Raising a 2-RDM bound without knowing the answer: 6 electrons in 6 orbitals of [H₃C···H···CH₂CH=CH₂]⁻ with H1 1.48 Å from C2 and 1.21 Å from C6

The reacting complex [H₃C···H···CH₂CH=CH₂]⁻, with H1 1.48 Å from C2 and 1.21 Å from C6, in a straight line. Bond lengths in Å: C2–H4, C2–H5 1.08. We keep 6 electrons in 6 localized RHF/6-31G orbitals, and freeze the other 28. Filled in the mean field: 1 = σ(C2–H4), 2 = σ(C2–H5), 3 = σ(H1–C2). Empty: 4 = σ*(C2–H4), 5 = σ*(C2–H5), 6 = σ*(C2–H1–C6).

H = Σ h_pq E_pq + ½ Σ (pq|rs)(E_pq E_rs − δ_qr E_ps), where E_pq = a_p†a_q + b_p†b_q, and a and b annihilate up and down electrons. Our bounds are for this finite model, defined by these rounded integrals, with h_pq = h_qp, (pq|rs) = (qp|rs) = (rs|pq) and all others zero. Repulsion integrals under 12 were replaced by their mean field. All energies are in millihartree.
h11 = −2628, h22 = −2628, h33 = −2331, h44 = −1836, h55 = −1833, h66 = −1013, h12 = −155, h13 = −121, h14 = −320, h15 = −63, h16 = −28, h23 = −121, h24 = −63, h25 = −320, h26 = −28, h34 = −16, h35 = −5, h36 = −352, h45 = 26, h46 = 25, h56 = 25
(11|11) = 665, (11|22) = 388, (11|33) = 417, (11|44) = 622, (11|55) = 411, (11|66) = 297, (22|22) = 666, (22|33) = 417, (22|44) = 412, (22|55) = 623, (22|66) = 297, (33|33) = 577, (33|44) = 440, (33|55) = 440, (33|66) = 456, (44|44) = 630, (44|55) = 438, (44|66) = 311, (55|55) = 630, (55|66) = 310, (66|66) = 632
(12|12) = 16, (13|13) = 26, (14|14) = 153, (15|15) = 21, (23|23) = 26, (24|24) = 21, (25|25) = 153, (34|34) = 27, (35|35) = 27, (36|36) = 85, (45|45) = 24
(11|12) = 20, (11|13) = 13, (11|14) = −15, (11|24) = 31, (11|25) = 89, (11|34) = 29, (11|35) = −21, (11|36) = 79, (11|56) = −15, (22|12) = 20, (22|14) = 89, (22|15) = 31, (22|23) = 13, (22|25) = −14, (22|34) = −21, (22|35) = 29, (22|36) = 79, (22|46) = −15, (33|13) = 30, (33|14) = 96, (33|16) = 14, (33|23) = 31, (33|25) = 96, (33|26) = 14, (33|36) = 60, (33|45) = −23, (44|12) = 14, (44|24) = 23, (44|25) = 102, (44|34) = 19, (44|35) = −13, (44|36) = 89, (55|12) = 14, (55|14) = 102, (55|15) = 23, (55|34) = −13, (55|35) = 19, (55|36) = 89, (55|46) = −12, (66|13) = 21, (66|14) = 57, (66|23) = 22, (66|25) = 57, (66|36) = −76, (66|45) = −15
(12|15) = 15, (12|24) = 16, (12|45) = 15, (13|16) = 13, (13|34) = 21, (14|25) = 39, (14|36) = 32, (15|24) = 14, (15|45) = 19, (23|25) = 12, (23|26) = 13, (23|35) = 21, (23|56) = 12, (24|45) = 19, (25|36) = 32, (34|46) = 14, (35|56) = 14

We want a good lower bound on the energy E of the lowest singlet, and will compare with a trial state only at the end. The variational 2-RDM (two-electron reduced density matrix) lower bound, or bootstrap, is a semidefinite program. Its unknowns are the one- and two-body moments (expectation values), and it minimizes ⟨H⟩ under conditions that the true state meets. The moments that it finds, the minimizer, need not be those of any state. They can be taken real, and averaged over spin rotations. We start with the sum rules ⟨N⟩ = 6, ⟨E_pq N⟩ = 6⟨E_pq⟩ and ⟨S²⟩ = 0, and with ⟨O†O⟩ ≥ 0 for every O that removes two electrons (the P condition), adds two (Q) or moves one (G). At each step we try further conditions, going on to larger ones, up to a limit, if none gains much. We shortlist them by their results, and from that list keep the cheapest that gains at least nine tenths as much as the best.

For orbital 1, say, α1 = a1†a1, β1 = b1†b1, α1′ = 1 − α1, n1 = E11, m1 = 2 − n1, S1 is its spin, and z1, s1 and d1 project on zero, single and double occupation. Numbers are computed in floating point unless they are called proved. Proved bounds are rounded outwards. Unproved energies and gains can be off by 1 in their last digit, as we round them so that they add up. Working uses the printed numbers, an expectation value given without working uses the unrounded moments, and a 0 may be a small number rounded.

Step 1. P, Q and G give −8553.942. We show a few of the moments, rounded, in units of 10⁻⁴.
moment | meaning | minimizer
n5 | electrons in σ*(C2–H5) | 191
n4 | electrons in σ*(C2–H4) | 190
m2 | holes in σ(C2–H5) | 187
m2n5 | holes in σ(C2–H5) times electrons in σ*(C2–H5) | 360
m1n4 | holes in σ(C2–H4) times electrons in σ*(C2–H4) | 358
m3n6 | holes in σ(H1–C2) times electrons in σ*(C2–H1–C6) | 134
S1·S2 | spin correlation of σ(C2–H4) and σ(C2–H5) | −12
S3·S6 | spin correlation of σ(H1–C2) and σ*(C2–H1–C6) | −12
S2·S5 | spin correlation of σ(C2–H5) and σ*(C2–H5) | −9
E52² | a pair from σ(C2–H5) to σ*(C2–H5) | −1812
E41² | a pair from σ(C2–H4) to σ*(C2–H4) | −1809
E63² | a pair from σ(H1–C2) to σ*(C2–H1–C6) | −977

Erdahl's T1 condition is ⟨O†O + OO†⟩ ≥ 0 for any sum O of products of three annihilators. The three-body terms cancel. T2 is like T1, but for products of a creator followed by two annihilators. The negative eigenvalues of the whole T1 matrix, over spin orbitals, add up to −520 in those units, with most weight on products of the orbitals 125 (8%), 346 (7%), 124 (6%) and 235 (6%). Those of T2 add up to −2518, led by 4†14 (3%), 5†25 (3%), 1†36 (3%) and 4†25 (2%).

To find the numbered tests, we scan thousands of simple inequalities at the minimizer, and pick a few that it breaks, favouring short ones with a large estimated gain.

(1) An odd number of electrons in σ*(C2–H1–C6) leaves a net spin. With Y = n6 − 1 and T = 2 S3 + S6, Y + 2Tz is odd, so its square is at least 1, and averaging over rotations gives 3Y² + 4T² ≥ 3.
⟨Y²⟩ = ⟨1 − n6 + 2 d6⟩ = 10000 − 75 + 2(25) = 9975
⟨T²⟩ = ⟨3 s3 + ¾ s6 + 4 S3·S6⟩ = 3(12) + ¾(26) + 4(−12) = 7.5
⟨3Y² + 4T² − 3⟩ = 3(9975) + 4(7.5) − 30000 = −45, which is impossible.

(2) The spin of σ(C2–H4) can couple to σ*(C2–H5) only while that holds one electron, and S1·S5 is −¾ in a singlet and ¼ in a triplet. So S1·S5 ≤ ¼ s5.
⟨¼ s5 − S1·S5⟩ = ¼(11) − 8 = −5.25, which is impossible.

Braces limit O to some orbitals. Three sets in braces give the orbitals for each of O's three factors. Doublet or quartet limits O to that spin. We can ask that a few orbitals have a positive reduced density matrix, with only the electron numbers and spins that the other orbitals can complete. Its higher moments are new unknowns, shared with any other condition on those orbitals.
A condition's cost is its number of Lagrange multipliers: one for an equation or inequality, and r(r + 1)/2 for each spin block with r rows, which makes 2034 for P, Q and G. Its least eigenvalue is that of its matrix at the current minimizer, in the moments' units, with a row for each distinct product of operators. Its gain is the rise in the bound when we add it and solve again. A density matrix has a row for each allowed state. Higher moments are chosen to make the least eigenvalue as large as possible, even where kept conditions share them.
To search for good orbitals for a type of condition, we estimate the gains of many choices, solve with up to three of the most promising, and list the best. Other candidates may just take the orbitals of a numbered test. In all we solve with 16 conditions, and list 9.
condition | cost | least eigenvalue | gain
(2) alone | 1 | – | 0.037
density matrix of {1,5} | 15 | −2.9 | 0.038
density matrix of {3,6} | 15 | −0.51 | 0.090
(1) for every choice of orbitals | 30 | – | 0.090
T1 on {1,3,4} | 37 | −5.9 | 0.168
quartet T2 on {1,3,6} | 45 | −7.5 | 0.154
quartet T2 on {1,4,5}†{1,4,5}{2,4,5} | 171 | −12 | 0.968
T2 on {4,5}†{1,2}{4,5} | 172 | −16 | 0.727
T1 on {4,5}{1,2,4}{1,2,5} | 181 | −11 | 0.878
We keep quartet T2 on {1,4,5}†{1,4,5}{2,4,5}, and the bound rises to −8552.974.

Step 2. From here on we mostly pick moments that have changed a lot, or that a test below depends on.
moment | meaning | last minimizer | minimizer
m2 | holes in σ(C2–H5) | 187 | 182
m2n4 | holes in σ(C2–H5) times electrons in σ*(C2–H4) | 70 | 42
m2n6 | holes in σ(C2–H5) times electrons in σ*(C2–H1–C6) | 52 | 68
n4n5 | electrons in σ*(C2–H4) times electrons in σ*(C2–H5) | 75 | 36
E21 | an electron from σ(C2–H4) to σ(C2–H5) | 20 | 25

The negative eigenvalues of T1 add up to −503, led by 345 (7%), 236 (6%), 245 (6%) and 235 (6%). Those of T2 add up to −2343, led by 5†26 (3%), 4†16 (3%), 6†45 (3%) and 5†36 (3%).

(3) This tests the amplitude for moving a pair from σ(C2–H5) to σ*(C2–H5) with the T1 operators u = a2a3b5, v = a2b2a6 and w = a5b5a6, writing (u,v) for ⟨u†v + vu†⟩.
(u,u) = ⟨α2α3β5 + α2′α3′β5′⟩ = ⟨½ n5 + ¼ m2m3 − ¼ m2n5 − ¼ m3n5 + ⅓ S2·S3 − ⅓ S2·S5 − ⅓ S3·S5⟩ = ½(188) + ¼(61) − ¼(345) − ¼(76) + ⅓(−6) − ⅓(−9) − ⅓(5) ≈ 3.3
(v,v) = ⟨α2β2α6 + α2′β2′α6′⟩ = ⟨½ n6 + z2 − ½ m2n6⟩ = ½(74) + 83 − ½(68) = 86
(w,w) = ⟨α5β5α6 + α5′β5′α6′⟩ = ⟨1 − n5 − ½ n6 + d5 + ½ n5n6⟩ = 10000 − 188 − ½(74) + 85 + ½(74) = 9897
(u,v) = ⟨−a6†b2†b5a3⟩ = ⟨−⅙ E23E65 − ⅓ E63E25⟩ = −⅙(−70) − ⅓(102) ≈ −22.3
(u,w) = ⟨−a5†a6†a3a2⟩ = ⟨−⅙ E52E63 + ⅙ E62E53⟩ = −⅙(−633) + ⅙(181) ≈ 136
(v,w) = ⟨a5†b5†b2a2⟩ = ⟨½ E52²⟩ = ½(−1759) = −879.5
For O = 20u + 14v + w, (O,O) = 400(3.3) + 196(86) + 9897 + 560(−22.3) + 40(136) + 28(−879.5) = −3601, which is impossible.

(4) This tests the amplitude for moving a pair from σ(C2–H5) to σ*(C2–H5) with the T2 operators u = b2†a2a3, v = b5†a2a6 and w = b2†a5a6.
(u,u) = ⟨α2β2′α3 + α2′β2α3′⟩ = ⟨½ m2 − z2 + ⅔ S2·S3⟩ = ½(182) − 83 + ⅔(−6) = 4
(v,v) = ⟨α2β5′α6 + α2′β5α6′⟩ = ⟨½ n6 + ¼ m2n5 − ¼ m2n6 − ¼ n5n6 + ⅓ S2·S5 + ⅓ S2·S6 + ⅓ S5·S6⟩ = ½(74) + ¼(345) − ¼(68) − ¼(74) + ⅓(−9) + ⅓(5) + ⅓(−5) ≈ 85
(w,w) = ⟨β2′α5α6 + β2α5′α6′⟩ = ⟨1 − ½ m2 − ½ n5 − ½ n6 + ¼ m2n5 + ¼ m2n6 + ¼ n5n6 + ⅓ S2·S5 + ⅓ S2·S6 + ⅓ S5·S6⟩ = 10000 − ½(182) − ½(188) − ½(74) + ¼(345) + ¼(68) + ¼(74) + ⅓(−9) + ⅓(5) + ⅓(−5) ≈ 9897
(u,v) = ⟨−a6†b2†b5a3⟩ = ⟨−⅙ E23E65 − ⅓ E63E25⟩ = −⅙(−70) − ⅓(102) ≈ −22.3
(u,w) = ⟨a5†a6†a3a2⟩ = ⟨⅙ E52E63 − ⅙ E62E53⟩ = ⅙(−633) − ⅙(181) ≈ −136
(v,w) = ⟨−a5†b5†b2a2⟩ = ⟨−½ E52²⟩ = −½(−1759) = 879.5
For O = 19u + 14v − w, (O,O) = 361(4) + 196(85) + 9897 + 532(−22.3) − 38(−136) − 28(879.5) ≈ −3321, which is impossible.

We solve with 28 conditions, and list 12. From a long list like this one we also drop some at random, but never the best of all.
condition | cost | least eigenvalue | gain
(3) alone | 1 | – | 0.027
(4) alone | 1 | – | 0.021
(3) with any coefficients | 6 | −6.0 | 0.028
T1 on {2,3,5} | 37 | −6.8 | 0.081
T1 on {4,5}{1,2,4}{1,2,5} | 181 | −4.6 | 0.075
quartet T2 on {1,3,4,6} | 300 | −13 | 0.244
quartet T2 on {1,2,3,5}†{2,5,6}{3,5,6} | 300 | −12 | 0.298
T1 on {1,2}{2,3,5}{2,3,4,5} | 396 | −8.7 | 0.345
T2 on {3,4,6}†{1,3,4}{1,3,4} | 423 | −12 | 0.210
density matrix of {2,3,5,6} | 860 | −0.67 | 0.443
T1 on {1,2,3,4,5} | 875 | −12 | 0.654
quartet T2 on {3,4,5}†{1,3,4,5,6}{2,3,4,5,6} | 1035 | −12 | 0.546
The last addition has cut the gain of T1 on {4,5}{1,2,4}{1,2,5} from 0.878 to 0.075. We keep T1 on {1,2,3,4,5}, and the bound rises to −8552.320.

Step 3.
moment | meaning | last minimizer | minimizer
n6 | electrons in σ*(C2–H1–C6) | 74 | 70
z1 | σ(C2–H4) empty | 82 | 79
m2n6 | holes in σ(C2–H5) times electrons in σ*(C2–H1–C6) | 68 | 51
n5n6 | electrons in σ*(C2–H5) times electrons in σ*(C2–H1–C6) | 74 | 52
E63 | an electron from σ(H1–C2) to σ*(C2–H1–C6) | −138 | −139

The negative eigenvalues of T1 add up to −347, led by 126 (9%), 345 (9%), 125 (8%) and 346 (8%). Those of T2 add up to −1490, led by 4†16 (4%), 1†34 (3%), 6†45 (3%) and 5†16 (3%).

(5) This tests the amplitude for moving a pair from σ(C2–H4) to σ*(C2–H4) with the T2 operators u = b4†a1b6, v = b4†b3a4, w = a6†a1a4 and x = b1†a4b6.
(u,u) = ⟨α1β4′β6 + α1′β4β6′⟩ = ⟨½ n6 + ¼ m1n4 − ¼ m1n6 − ¼ n4n6 + ⅓ S1·S4 − ⅓ S1·S6 − ⅓ S4·S6⟩ = 83
(v,v) = ⟨β3α4β4′ + β3′α4′β4⟩ = ⟨½ n4 − d4 − ⅔ S3·S4⟩ = 9
(w,w) = ⟨α1α4α6′ + α1′α4′α6⟩ = ⟨½ n4 − ¼ m1n4 + ¼ m1n6 − ¼ n4n6 + ⅓ S1·S4 − ⅓ S1·S6 − ⅓ S4·S6⟩ = 5
(x,x) = ⟨β1′α4β6 + β1α4′β6′⟩ = ⟨1 − ½ m1 − ½ n4 − ½ n6 + ¼ m1n4 + ¼ m1n6 + ¼ n4n6 + ⅓ S1·S4 − ⅓ S1·S6 − ⅓ S4·S6⟩ = 9897
(u,v) = ⟨−a1†b6†b3a4⟩ = ⟨−⅙ E13E64 − ⅓ E63E14⟩ = −25
(u,w) = ⟨a6†b6†b4a4⟩ = ⟨½ E64²⟩ = 5
(u,x) = ⟨−a4†b4†b1a1⟩ = ⟨−½ E41²⟩ = 872
(v,w) = ⟨a6†b3†b4a1⟩ = ⟨⅙ E31E64 + ⅓ E61E34⟩ = −1
(v,x) = ⟨b4†b6†b3b1⟩ = ⟨⅙ E41E63 − ⅙ E61E43⟩ = −162
(w,x) = ⟨−a6†b6†b1a1⟩ = ⟨−½ E61²⟩ = −39
For O = 12u + 10v − 7w − x, (O,O) = 144(83) + 100(9) + 49(5) + 9897 + 240(−25) − 168(5) − 24(872) − 140(−1) − 20(−162) + 14(−39) = −1940, which is impossible.

(6) This tests the amplitude for moving a pair from σ(C2–H4) to σ*(C2–H4) with the T1 operators u = a1b1a6, v = a1a3b4, w = b1a3a4 and x = a4b4a6.
(u,u) = ⟨α1β1α6 + α1′β1′α6′⟩ = ⟨½ n6 + z1 − ½ m1n6⟩ = 82
(v,v) = ⟨α1α3β4 + α1′α3′β4′⟩ = ⟨½ n4 + ¼ m1m3 − ¼ m1n4 − ¼ m3n4 + ⅓ S1·S3 − ⅓ S1·S4 − ⅓ S3·S4⟩ = 9
(w,w) = ⟨β1α3α4 + β1′α3′α4′⟩ = ⟨½ n4 + ¼ m1m3 − ¼ m1n4 − ¼ m3n4 − ⅓ S1·S3 − ⅓ S1·S4 + ⅓ S3·S4⟩ = 10
(x,x) = ⟨α4β4α6 + α4′β4′α6′⟩ = ⟨1 − n4 − ½ n6 + d4 + ½ n4n6⟩ = 9897
(u,v) = ⟨−a6†b1†b4a3⟩ = ⟨−⅙ E13E64 − ⅓ E63E14⟩ = −25
(u,w) = ⟨−a1†a6†a4a3⟩ = ⟨−⅙ E13E64 + ⅙ E63E14⟩ = 23
(u,x) = ⟨a4†b4†b1a1⟩ = ⟨½ E41²⟩ = −872
(v,w) = ⟨−a1†b4†b1a4⟩ = ⟨⅔ S1·S4⟩ = −7
(v,x) = ⟨−a4†a6†a3a1⟩ = ⟨−⅙ E41E63 + ⅙ E61E43⟩ = 162
(w,x) = ⟨a6†b4†b1a3⟩ = ⟨⅓ E41E63 + ⅙ E61E43⟩ = −140
For O = 15u + 10v − 8w + x, (O,O) = 225(82) + 100(9) + 64(10) + 9897 + 300(−25) − 240(23) + 30(−872) − 160(−7) + 20(162) − 16(−140) = −2693, which is impossible.

T2′ extends T2 by letting each of its two squares add its own single annihilators, on any of the same orbitals, to O.
We solve with 26 conditions, and list 12.
condition | cost | least eigenvalue | gain
(5) alone | 1 | – | 0.033
(5) with any coefficients | 10 | −7.2 | 0.038
T1 on {1,3,4,6} | 220 | −11 | 0.087
quartet T2 on {1,3,4,6} | 300 | −11 | 0.096
T2′ on {1,3}†{2,3}{5,6} | 387 | −5.3 | 0.025
density matrix of {1,3,4,6} | 860 | −0.75 | 0.228
T1 on {2,3,4,5,6} | 875 | −11 | 0.164
quartet T2 on {3,4,5}†{1,3,4,5,6}{2,3,4,5,6} | 1035 | −6.9 | 0.164
T2 on {1,3,4,6}†{3,6}{1,3,4} | 1200 | −11 | 0.088
quartet T2 on {1,2,3,5,6} | 1275 | −11 | 0.232
T2 on {1,2,3,4,5,6}†{4,6}{1,3,4} | 2676 | −12 | 0.129
all of T1 | 2695 | −17 | 0.377
We keep all of T1, and the bound rises to −8551.943.

Step 4.
moment | meaning | last minimizer | minimizer
m1m3 | holes in σ(C2–H4) times holes in σ(H1–C2) | 69 | 15
m1n6 | holes in σ(C2–H4) times electrons in σ*(C2–H1–C6) | 63 | 11
n4n6 | electrons in σ*(C2–H4) times electrons in σ*(C2–H1–C6) | 65 | 11
E13E64 | electrons from σ(H1–C2) to σ(C2–H4) and from σ*(C2–H4) to σ*(C2–H1–C6) | −42 | −50
E41E52 | electrons from σ(C2–H4) to σ*(C2–H4) and from σ(C2–H5) to σ*(C2–H5) | −523 | −540

The negative eigenvalues of T2 add up to −97, led by 5†25 (6%), 4†14 (5%), 2†25 (4%) and 1†14 (4%).

Occupation probabilities are only the diagonal of a density matrix: each pattern of up and down electrons on the orbitals gets a nonnegative probability.
We solve with 14 conditions, and list 9.
condition | cost | least eigenvalue | gain
occupation probabilities of {1,2,3} | 36 | 0.09 | 0.000
density matrices of all pairs | 225 | 0.02 | 0.000
T2 on {2,4,5}†{1,2,4}{1,4,5} | 1074 | −0.23 | 0.004
quartet T2 on {1,2,3,5,6} | 1275 | −0.52 | 0.013
quartet T2 | 4095 | −1.5 | 0.093
T2′ on {1,2,3,4,5}†{1,2,4,5}{1,2,4,5} | 4560 | −2.0 | 0.037
T2 on {1,2,3,4,5}†{1,2,4,5}{1,2,3,4,5} | 8535 | −1.5 | 0.063
T2′ on {1,2,3,4,5} | 10455 | −3.0 | 0.083
all of T2 | 27531 | −4.2 | 0.271
We keep all of T2, and the bound rises to −8551.672.

We stop here, as the conditions have grown too costly.

How much is still missing? The bound has risen by 2.270, while the sum of T2's negative eigenvalues, in units of 10⁻⁴, has gone from −2518 to 0. But that sum can't see what T2 itself misses, so a small one doesn't mean a small gap. To know, we need an upper bound.
A configuration lists the number of electrons in each orbital. The upper bound comes from a trial state, here the lowest singlet eigenvector, at −8551.653. Its main configurations, with their weights rounded down, are 222000 97.9%, 202020 0.74%, 022200 0.74%, 220002 0.20%, 112110 0.10%, 211011 0.08%. So the gap was 2.289 and is now 0.019, with 99% of it closed.

These four additions cost 31272. Leaving out each addition in turn would lose 0.000, 0.000, 0.000 and 0.271. So all of T1, for one, could now be dropped. For comparison, P, Q and G would leave 0.344 with all of T1 at a cost of 2695, or 0.019 with all of T2′ at a cost of 30201.

For the conditions that we kept, the Lagrange multipliers write H as a constant plus terms with nonnegative expectation values (a sum-of-squares certificate, too long to print). Rounding them and the trial state, checking in exact arithmetic and rounding the result outwards proves −8551.672 ≤ E ≤ −8551.653.
Evaluating the certificate in the trial state shows where the remaining gap is, rounded so as to add up: 0.001 in P, 0.009 in G and 0.009 in all of T2. The other conditions have under 0.001 each.